Rydberg blockade on a 22-site patch of the kagome lattice, at detuning Δ = 3

22 atoms sit on a triangular grid of spacing 1 (dots are empty):
 .   .   1   2   .   .
   .   .   3   .   .
 .   4   5   6   7   .
   .   8   .   9   .
 .  10  11  12  13   .
  14   .  15   .  16
17  18  19  20  21  22
A radius of 2.3 blockades 93 pairs. No such pair may be doubly excited. In units of half the Rabi frequency, H = −Σ σˣᵢ − Δk on the allowed configurations, where k counts excited atoms and Δ = 3. Bound the lowest energy E₀.

Bounds, including those on Hψ/ψ, ⟨k⟩ and the cliques' levels, are rounded outwards (lower ones down, upper ones up) unless marked ≈. Widths come from the printed bounds.

Keeping the blockade only inside the cliques {1,3,4,5,6}, {2,7}, {8,9,11,12,15}, {10,14,17,18,19}, {13,16,20,21,22} enlarges the space, which can only lower the energy. Each clique is then a superatom whose drive grows as √size, with lowest level −(3 + √(9 + 4×5))/2 > −4.193 and −(3 + √(9 + 4×2))/2 > −3.562, so E₀ ≥ −4×4.193 − 3.562 = −20.334.

Off-diagonal elements are ≤ 0, so E₀ ≥ min Hψ/ψ for any ψ > 0 (Barta). The N(k) configurations with k excitations leave at most F(k) atoms free to be excited. Take ψ = 0.92ᵏ. Then Hψ/ψ (last column) is lowest for an excited set that leaves the most free:
k | N | such a set | its free atoms | F | −k/0.92 − 3k − 0.92F ≥
0 | 1 | {} | {1…22} | 22 | −20.24
1 | 22 | {17} | {1…9,11,12,13,15,16,20,21,22} | 17 | −19.73
2 | 138 | {1,7} | {8,10,11,14…22} | 12 | −19.22
3 | 290 | {1,7,22} | {8,10,11,14,15,17,18,19} | 8 | −19.63
4 | 172 | {1,7,8,17} | {16,20,21,22} | 4 | −20.03
5 | 27 | {1,7,8,16,17} | {} | 0 | −20.44
So this ψ gives E₀ ≥ −20.44. From above, ψ = 3.1ᵏ weights the rows by N×9.61ᵏ, mostly k = 3 (6.5%), k = 4 (37.1%) and k = 5 (56.0%). The unrounded weights give ⟨k⟩ ≥ 4.4884, so E₀ ≤ −(3 + 2/3.1)⟨k⟩ ≤ −16.36.

Now let ψ be any function of k. Barta gives E₀ ≥ −20.01 if every ratio r(k) = ψ(k+1)/ψ(k) has F(k)r(k) ≤ 20.01 − 3k − k/r(k−1). Rounding each down:
  r(0) = 20.01/22 → 0.909
  r(1) = (20.01 − 3 − 1/0.909)/17 → 0.935
  r(2) = (20.01 − 6 − 2/0.935)/12 → 0.989
  r(3) = (20.01 − 9 − 3/0.989)/8 → 0.997
  r(4) = (20.01 − 12 − 4/0.997)/4 → 0.999
and finally 20.01 − 15 − 5/0.999 ≈ 0.0050 ≥ 0. This is a tridiagonal eigenproblem with squared off-diagonals (k+1)F(k) = 22, 34, 36, 32, 20. Rayleigh's upper bound replaces F(k) by its mean (k+1)N(k+1)/N(k), giving 22, 2²×138/22 ≈ 25.1, 3²×290/138 ≈ 18.9, 4²×172/290 ≈ 9.49, 5²×27/172 ≈ 3.92.

Or each excited atom brings its own factor:
atoms | neighbours | factor | true occupation ≈
17, 22 | 17: {10,14,18,19} | 1.14 | 0.50
1, 2 | 1: {2…6} | 1.41 | 0.45
4, 7 | 4: {1,3,5,6,8,10,11} | 1.41 | 0.45
14, 16 | 14: {8,10,11,15,17,18,19} | 0.96 | 0.12
18, 21 | 18: {10,11,14,15,17,19,20} | 0.96 | 0.15
3 | 3: {1,2,4…9} | 0.29 | 0.0003
19, 20 | 19: {10,11,12,14,15,17,18,20,21} | 0.96 | 0.07
8, 9 | 8: {3,4,5,6,9,10,11,12,14,15} | 1.01 | 0.33
10, 13 | 10: {4,5,8,11,12,14,15,17,18,19} | 0.29 | 0.001
5, 6 | 5: {1,2,3,4,6…12} | 0.23 | 0.0001
15 | 15: {8…14,16,18,19,20,21} | 0.75 | 0.05
11, 12 | 11: {4,5,6,8,9,10,12,13,14,15,18,19,20} | 0.86 | 0.06
Of the 650 configurations, none is worse than the first of these three:
  {4,7,15,17,22} excited, none free: −15 − 2/1.41 − 1/0.75 − 2/1.14 ≥ −19.507
  {2,4,15,17,22} excited, none free: −15 − 2/1.41 − 1/0.75 − 2/1.14 ≥ −19.507
  {1,7,11,17,21} excited, none free: −15 − 2/1.41 − 1/0.86 − 1/1.14 − 1/0.96 ≥ −19.501
So E₀ ≥ −19.507, against −20.44 with one factor.

Barta's and Rayleigh's bounds, each optimized separately, with parameters counted after symmetry and widths relative to the 2.6369 that driving provably gains below −15:
  ψ(k), from the two tridiagonal eigenvalues (5 parameters): [−20.0072, −16.4754], 134%
  a factor per excited atom (12 parameters): [−19.4936, −17.2388], 86%
  × a function of k (16 parameters): [−18.8501, −17.2652], 60%
  × a factor per free atom (27 parameters, 0.1 s): [−17.9951, −17.5580], 17%
  × pair factors at distance 2 in the blockade graph (75 parameters, 0.6 s): [−17.8684, −17.6148], 9.6%
  eigenvector (all 650 configurations): [−17.6370, −17.6369]

With 75 parameters, the ψ found by minimizing ⟨H⟩ has min Hψ/ψ ≈ −26.99, while Barta's best ψ has ⟨H⟩ ≈ −17.53.

Eigenvectors also give E₀ ≥ −16.5709 at Δ = 2.75 and −18.7253 at 3.25. By concavity in Δ, the ground state's ⟨k⟩ lies between 4(17.6369 − 16.5709) = 4.264 and 4(18.7253 − 17.6369) = 4.3536. So a measurement finds one of the 27 maximum independent sets with probability ≥ ⟨k⟩ − 4 ≥ 0.264 (numerically 0.48).